CO¹³⁺ at a bond length of 3, 5gσ state: a lower bound for an excited state, by cutting at its nodes

An electron moves around two fixed nuclei on the z axis: A, of charge 8, at z = −1.5, and B, of charge 6, at z = 1.5. Its distances are a from A and b from B. In atomic units, without the constant Coulomb energy between A and B,
  H = −∇²/2 + V, with V = −8/a − 6/b.
Use the prolate spheroidal coordinates λ = (a + b)/3 and μ = (a − b)/3, and let p = λ² − μ², so that λ ≥ 1, −1 ≤ μ ≤ 1 and V = 4μ/(3p) − 28λ/(3p). The eigenfunctions with angular momentum 0 about the axis can be taken to be a function of λ times a function of μ. E is the energy of the one with no nodes in λ and four nodes in μ, named here by its united-atom limit. Numerically, E ≈ −6.11245 (computed). The task is to prove E ≥ −6.12 without a basis set.

On functions of λ and μ, 4.5p(H + 6.12) acts as the sum of
  L = −(λ² − 1)∂²/∂λ² − 2λ∂/∂λ + 27.54λ² − 42λ and
  M = −(1 − μ²)∂²/∂μ² + 2μ∂/∂μ + 6μ − 27.54μ².
Let F be L's eigenvalue with no nodes, and G be M's with four nodes. If −6.12 is replaced by a higher energy, F + G falls, because p > 0, and it vanishes at E. So the claim is that F + G ≥ 0. Numerically F ≈ −7.4929 and G ≈ 7.5236, so the two lower bounds can afford to lose 0.0307 between them.

To bound an eigenvalue with n nodes, cut the range at any n points. Vanishing there is n conditions, so by the min–max principle the eigenvalue is at least the lowest of the pieces' own lowest eigenvalues, for functions that vanish at the cuts. Nothing is lost if the cuts are at the true nodes. By Barta's inequality, a piece's lowest eigenvalue is at least the infimum of w = Lφ/φ, or Mφ/φ, for any smooth φ that is positive inside it. Take φ to be exp(−S) times a factor that vanishes at the cuts, with separate coefficients in S on each piece. Each round works on one variable, and first tries moving its cuts, if any are free to move. If there are none, or that wins back too little of the loss, it adds a term instead. The terms to try are drawn at random from a short list, with some constants sized from the computed mean of λ. They are judged by the total over the pieces, since moving the cuts can share out a gain. Optimized values are only computed. The losses come from the printed numbers, as does the final percentage, which is rounded up.

λ needs no cut.
On λ ≥ 1, with φ = exp(−αλ),
  w = −α²(λ² − 1) + (2α − 42)λ + 27.54λ².
The best choice is α ≈ 3.52, for which inf w ≈ −7.778.

First cut μ at the nodes of the united atom's spherical harmonic, μ = −0.86, −0.34, 0.34 and 0.86.
On −1 ≤ μ ≤ −0.86, with φ = (−0.86 − μ) exp(−αμ),
  w = −α²(1 − μ²) + (6 − 2α)μ − 27.54μ² − 2α(1 − μ²)/(−0.86 − μ) − 2μ/(−0.86 − μ).
The best choice is α ≈ 3.3026, for which inf w ≈ −12.6.
On −0.86 ≤ μ ≤ −0.34, with φ = (0.86 + μ)(−0.34 − μ) exp(−αμ),
  w = −α²(1 − μ²) + (6 − 2α)μ − 27.54μ² − (−2 + 2.4μ + 6μ²)/((0.86 + μ)(−0.34 − μ)) + 2α(1 − μ²)(−1.2 − 2μ)/((0.86 + μ)(−0.34 − μ)).
The best choice is α ≈ 2.30, for which inf w ≈ 3.8.
On −0.34 ≤ μ ≤ 0.34, with φ = (0.34 + μ)(0.34 − μ) exp(−αμ),
  w = −α²(1 − μ²) + (6 − 2α)μ − 27.54μ² − (6μ² − 2)/((0.34 + μ)(0.34 − μ)) − 4αμ(1 − μ²)/((0.34 + μ)(0.34 − μ)).
The best choice is α ≈ 0.135, for which inf w ≈ 17.3.
On 0.34 ≤ μ ≤ 0.86, with φ = (0.86 − μ)(μ − 0.34) exp(−αμ),
  w = −α²(1 − μ²) + (6 − 2α)μ − 27.54μ² − (−2 − 2.4μ + 6μ²)/((0.86 − μ)(μ − 0.34)) + 2α(1 − μ²)(1.2 − 2μ)/((0.86 − μ)(μ − 0.34)).
The best choice is α ≈ −2.28, for which inf w ≈ 12.0.
On 0.86 ≤ μ ≤ 1, with φ = (μ − 0.86) exp(−αμ),
  w = −α²(1 − μ²) + (6 − 2α)μ − 27.54μ² + 2α(1 − μ²)/(μ − 0.86) + 2μ/(μ − 0.86).
The best choice is α ≈ −3.3026, for which inf w ≈ −0.6.

Round 1. The bounds lose 0.29 on F and 20 on G, so work on G. The lowest piece is −1 ≤ μ ≤ −0.86. A piece's level rises as it shrinks, so adjust the cuts numerically, towards equal bounds. This stalls partway. Rounded, the new cuts are at μ = −0.9, −0.47, 0.45 and 0.9, and inf w on the pieces is −4.1, 4.5, 8.9, 12.3 and 7.5.

Round 2. The bounds lose 0.29 on F and 12 on G, so work on G. An attempt to move the cuts stalls far from equal bounds. The piece whose bound is furthest below its own computed level is −0.9 ≤ μ ≤ −0.47, where the best S is about 2.92μ, for which w is 11, 5, 5, 6 and 7 at μ = −0.88, −0.78, −0.69, −0.59 and −0.5. Try another term in S:
  term | inf w on each piece
  ln(1 + μ²) | −4.1, 4.9, 9.0, 12.4, 7.6
  1/(2 + μ) | −4.1, 4.7, 8.9, 12.4, 7.6
  ln(2 + μ) | −4.1, 4.7, 8.9, 12.4, 7.6
  ln(2 − μ) | −4.1, 4.8, 9.0, 12.4, 7.6
  μ⁶ | −4.1, 4.6, 9.0, 12.3, 7.6
Keep ln(1 + μ²), which has the highest total, so that S = αμ + β ln(1 + μ²).

Round 3. The bounds lose 0.29 on F and 12 on G, so work on G. The lowest piece is −1 ≤ μ ≤ −0.9. A piece's level rises as it shrinks, so adjust the cuts numerically, towards equal bounds. Rounded, the new cuts are at μ = −0.9289, −0.5793, 0.3486 and 0.8983, and inf w on the pieces is 7.14, 7.08, 7.11, 7.12 and 7.11.

Round 4. The bounds lose 0.29 on F and 0.44 on G, so work on G. An attempt to move the cuts gains little. The piece whose bound is furthest below its own computed level is 0.3486 ≤ μ ≤ 0.8983, where the best S is about 0.3478μ − 3.2 ln(1 + μ²), for which w is 30.27, 7.74, 7.22, 7.77 and 7.92 at μ = 0.38, 0.5, 0.62, 0.74 and 0.85. Try another term in S:
  term | inf w on each piece
  ln(2 + μ) | 7.25, 7.28, 7.50, 7.67, 7.14
  1/(2 − μ) | 7.25, 7.28, 7.13, 7.65, 7.14
  1/(2 + μ) | 7.25, 7.28, 7.50, 7.67, 7.14
  ln(2 − μ) | 7.25, 7.28, 7.11, 7.66, 7.14
Keep ln(2 + μ), whose unrounded total is as high as any, so that S = αμ + β ln(1 + μ²) + γ ln(2 + μ).

Round 5. The bounds lose 0.29 on F and 0.38 on G, so work on G. The lowest piece is 0.8983 ≤ μ ≤ 1. A piece's level rises as it shrinks, so adjust the cuts numerically, towards equal bounds. Rounded, the new cuts are at μ = −0.92925, −0.58185, 0.34626 and 0.89942, and inf w on the pieces is 7.446, 7.447, 7.447, 7.446 and 7.448.

Round 6. The bounds lose 0.29 on F and 0.078 on G, so work on F. The best S is about 3.5λ, for which w is −7.54, −7.78, −6.93, 2.89 and 54.33 at λ = 1.02, 1.14, 1.38, 1.98 and 3.16. Try another term in S:
  term | inf w
  1/(1 + λ) | −7.5021
  ln(2 + λ) | −7.6075
  λ³ | not tried, as it would send w to −∞ for large λ
  ln(1 + λ) | −7.5332
  ln(λ) | −7.5123
Keep 1/(1 + λ), so that S = αλ + β/(1 + λ).

Round 7. The bounds lose 0.0092 on F and 0.078 on G, so work on G. An attempt to move the cuts gains little. The piece whose bound is furthest below its own computed level is −0.58185 ≤ μ ≤ 0.34626, where the best S is about 4.04328μ − 1.13 ln(1 + μ²) − 6.8 ln(2 + μ), for which w is 9.326, 7.498, 7.503, 7.515 and 13.440 at μ = −0.5, −0.3, −0.1, 0.1 and 0.3. Try another term in S:
  term | inf w on each piece
  μ⁴ | 7.446, 7.449, 7.555, 7.453, 7.448
  μ³ | 7.446, 7.451, 7.536, 7.452, 7.448
  ln(2 − μ) | 7.446, 7.451, 7.527, 7.452, 7.448
  1/(2 − μ) | 7.446, 7.451, 7.527, 7.452, 7.448
Keep μ⁴, which has the highest total, so that S = αμ + β ln(1 + μ²) + γ ln(2 + μ) + δμ⁴.

Round 8. The bounds lose 0.0092 on F and 0.078 on G, so work on G. The lowest piece is −1 ≤ μ ≤ −0.92925. A piece's level rises as it shrinks, so adjust the cuts numerically, towards equal bounds. Rounded, the new cuts are at μ = −0.92934, −0.58254, 0.34809 and 0.8996, and inf w on the pieces is 7.4973, 7.4964, 7.4963, 7.4957 and 7.4977.

Round 9. The bounds lose 0.0092 on F and 0.028 on G, so work on G. An attempt to move the cuts gains little. The piece whose bound is furthest below its own computed level is −0.58254 ≤ μ ≤ 0.34809, where the best S is about 1.13863μ − 0.3216 ln(1 + μ²) − 0.96 ln(2 + μ) + 0.83μ⁴, for which w is 8.409, 7.534, 7.501, 7.539 and 7.513 at μ = −0.5, −0.3, −0.1, 0.1 and 0.3. Try another term in S:
  term | inf w on each piece
  μ⁶ | 7.4974, 7.4983, 7.5427, 7.4981, 7.4977
  μ² | 7.4974, 7.4983, 7.5372, 7.4987, 7.4977
  1/(2 − μ) | 7.4974, 7.4983, 7.5349, 7.4981, 7.4977
  μ³ | 7.4974, 7.4983, 7.5387, 7.4984, 7.4977
  1/(2 + μ) | 7.4974, 7.4983, 7.5357, 7.4990, 7.4977
Keep μ⁶, which has the highest total, so that S = αμ + β ln(1 + μ²) + γ ln(2 + μ) + δμ⁴ + ημ⁶.

Round 10. The bounds lose 0.0092 on F and 0.026 on G, so work on G. The lowest piece is −1 ≤ μ ≤ −0.92934. A piece's level rises as it shrinks, so adjust the cuts numerically, towards equal bounds. Rounded, the new cuts are at μ = −0.92938, −0.58282, 0.3489 and 0.89967, and inf w on the pieces is 7.5200, 7.5164, 7.5179, 7.5185 and 7.5171.

The bounds are now about −7.5021 and 7.5164, whose sum is safely positive. So it is enough to prove F ≥ −7.51 and G ≥ 7.51. On each piece, try subsets of the terms, and keep the fewest that leave room for rounding. Round their coefficients one at a time, optimizing the rest again. With these rounded coefficients, each piece's inequality is one for a polynomial on an interval, and is proved by Bernstein subdivision:
  λ ≥ 1: φ = exp(−S) with S = 4.554λ + 4.3/(1 + λ) gives w ≥ −7.51
  −1 ≤ μ ≤ −0.92938: φ = (−0.92938 − μ) exp(−S) with S = 57.39μ + 50 ln(1 + μ²) + 0.17μ⁶ gives w ≥ 7.51
  −0.92938 ≤ μ ≤ −0.58282: φ = (0.92938 + μ)(−0.58282 − μ) exp(−S) with S = 3.685μ − 0.12μ⁴ + 0.032μ⁶ gives w ≥ 7.51
  −0.58282 ≤ μ ≤ 0.3489: φ = (0.58282 + μ)(0.3489 − μ) exp(−S) with S = 1.505μ − 0.4 ln(1 + μ²) − 1.7 ln(2 + μ) + 0.6μ⁴ + 0.7μ⁶ gives w ≥ 7.51
  0.3489 ≤ μ ≤ 0.89967: φ = (0.89967 − μ)(μ − 0.3489) exp(−S) with S = −9.406μ + 1.05 ln(1 + μ²) + 15.4 ln(2 + μ) + 0.05μ⁴ gives w ≥ 7.51
  0.89967 ≤ μ ≤ 1: φ = (μ − 0.89967) exp(−S) with S = −14.8μ + 10 ln(1 + μ²) + 0.04μ⁶ gives w ≥ 7.51
Hence F + G ≥ 0, and E ≥ −6.12, which is within 0.13% of the computed E.